Bose–Bose mixture on the honeycomb lattice at filling 1 + 1

Each site of the infinite honeycomb lattice holds any number of bosons a and b, with n = n_a + n_b. A site has 3 neighbours.
H = −Σ_⟨ij⟩ K_ij + Σ u_i, with K_ij = a_i†a_j + ½b_i†b_j + h.c. and u = 4n_a(n_a − 1) + 4n_b(n_b − 1) + 4n_a n_b.
Bound e, the lowest energy per site at mean density ⟨n_a⟩ = 1 and ⟨n_b⟩ = 1.

Bounds and percentage ranges are rounded outwards (lower ends down, upper ends up). Gaps and other percentages come from the printed numbers.

Anderson's bound writes H as a sum of overlapping cluster Hamiltonians h, each at least its lowest level. A chemical potential handles the density: replacing u by v = u − 4n_a − 5n_b shifts e by −9. Each h conserves N = Σ n, so small N can be diagonalized (levels at or near the minimum are rounded down, to certified floors). For the tail of large N, h is bounded by a sum of one-site floors, since K_ij ≤ κ_i + κ_j with κ = n_a + ½n_b, and minimizing over the composition gives u ≥ 3n² − 4n. Of the coefficients of n_a and n_b, the lower is used for n.
A bond has h = −K₁₂ + (1/3)(v₁ + v₂). On |ab, ab⟩, |a², b²⟩, |ab², a⟩, |a²b, b⟩, |a²b², 0⟩ (symmetrized) it is [−10/3, 0, −1, −2, 0; 0, −2/3, −√2, −½√2, 0; −1, −√2, −2/3, 0, −√2; −2, −½√2, 0, −2/3, −½√2; 0, 0, −√2, −½√2, 14/3]. For N = 0…5 the lowest levels, with their (N_a, N_b), are 0, −2.333 (1, 0), −3.975 (1, 1), −4.706 (1, 2), −4.7653 (2, 2), −3.43 (3, 2). For whole n the floor is n² − (11/3)n ≥ 2n − 8 on each end, so h ≥ 2N − 16, which is at least −4 from N = 6 on. So e ≥ 9 + 3/2 × (−4.7653) ≥ 1.852.

For the star of bonds around a site, let h be 0.67u − 4.33n_a − 4.81n_b at the centre, plus the mean of 0.33u − 1.31n_a − 1.59n_b − 1.5K over its 3 neighbours. For N = 0…10 the lowest levels, with their (N_a, N_b), are 0, −4.853 (0, 1), −7.001 (1, 1), −7.92 (2, 1), −8.596 (3, 1), −9.069 (3, 2), −9.363 (3, 3), −9.5075 (4, 3), −9.506 (4, 4), −9.204 (5, 4), −8.623 (6, 4), and none is below −7.895 from there to N = 14. For whole n the floor is 2.01n² − 8.51n ≥ n − 10.98 on the centre and 0.33n² − (413/300)n ≥ n − 317/75 on each of 3 tips, so h ≥ N − 23.66, which is at least −8.66 from N = 15 on. The stars add up to H with u replaced by u − 5.64n_a − 6.4n_b, so e ≥ 12.04 − 9.5075 ≥ 2.532.

Trial states bound e from above. The best Gutzwiller product of one-site states that was found has probabilities P(0), P(1), … ≈ 0.004, 0.180, 0.638, 0.168, 0.010, <0.001, … with |⟨a⟩| = 0.84 and |⟨b⟩| = 0.56. From its unrounded amplitudes, on-site energy 5.7653 and hopping −2.5812 give e ≤ 3.185. Products of clusters of 2 sites, holding 1/3 of the bonds, give 3.105.

In the table, a cluster's bonds first have equal weights within a class, each with its share of its ends. Then each u, n_a, n_b and bond gets its own weight. The chemical potential is optimized for every entry. Sectors up to the listed N are certified one by one, on symmetric states, which hold the lowest level by Perron–Frobenius. Gaps from the reweighted bounds to 3.105 are relative to T = 2.55, the size of the hopping energy in the cluster product.
clusters | sites | N ≤ | states in the largest sector | e ≥ (equal) | e ≥ (reweighted) | gap | seconds
bonds | 2 | 18 | 50 | 1.852 | 1.852 | 49% | 0.7
pairs of adjacent bonds | 3 | 10 | 225 | 2.263 | 2.316 | 31% | 1
stars | 4 | 15 | 3553 | 2.486 | 2.534 | 22% | 10

Once averaged over the lattice's symmetries, a state has the same ⟨n⟩, ⟨u⟩ and ⟨K⟩ throughout each class, and reweighting exploits that. The optimum of the equally weighted stars has these uncertified averages:
part | averages | its best share of the class's u or K
α: 1 site of degree 3 | ⟨n⟩ = 2.00, ⟨u⟩ = 5.66 | 0.67
β: 3 sites of degree 1 | ⟨n⟩ = 2.00, ⟨u⟩ = 5.15 | 0.33
3 bonds α–β | ⟨K⟩ = 1.94 | 1.00
After reweighting, ⟨u⟩ = 5.47 on sites and ⟨K⟩ = 1.96 on bonds. Leaving the weights of n or of u unoptimized gives 2.502 or 2.486. With all weights free, also making equivalent sites agree on every P(n) up to n = 5 gives 2.535. At the reweighted optimum (2.534) the 4-site cluster has N = 8, and P(n) ≈ 0.003, 0.154, 0.688, 0.149, 0.006, <0.001, … on a site of degree 3, against 0.003, 0.174, 0.652, 0.162, 0.009, <0.001, … in the cluster product. Thus 2.535 ≤ e ≤ 3.105, and the Gutzwiller bound is too high by 3.1% to 26% of T.

With the hopping scaled by s, using reweighted pairs of adjacent bonds:
s | e ≥ | Gutzwiller e ≤
1/4 | 3.901 | 4.001
1/2 | 3.575 | 3.992
3/4 | 3.029 | 3.711
5/4 | 1.492 | 2.466
3/2 | 0.595 | 1.648
2 | −1.332 | −0.153
As e is concave in s, the true hopping energy at s = 1 is at least (−1.332 − 3.105)/1 = −4.437 and at most (3.105 − 3.901)/0.75 < −1.061.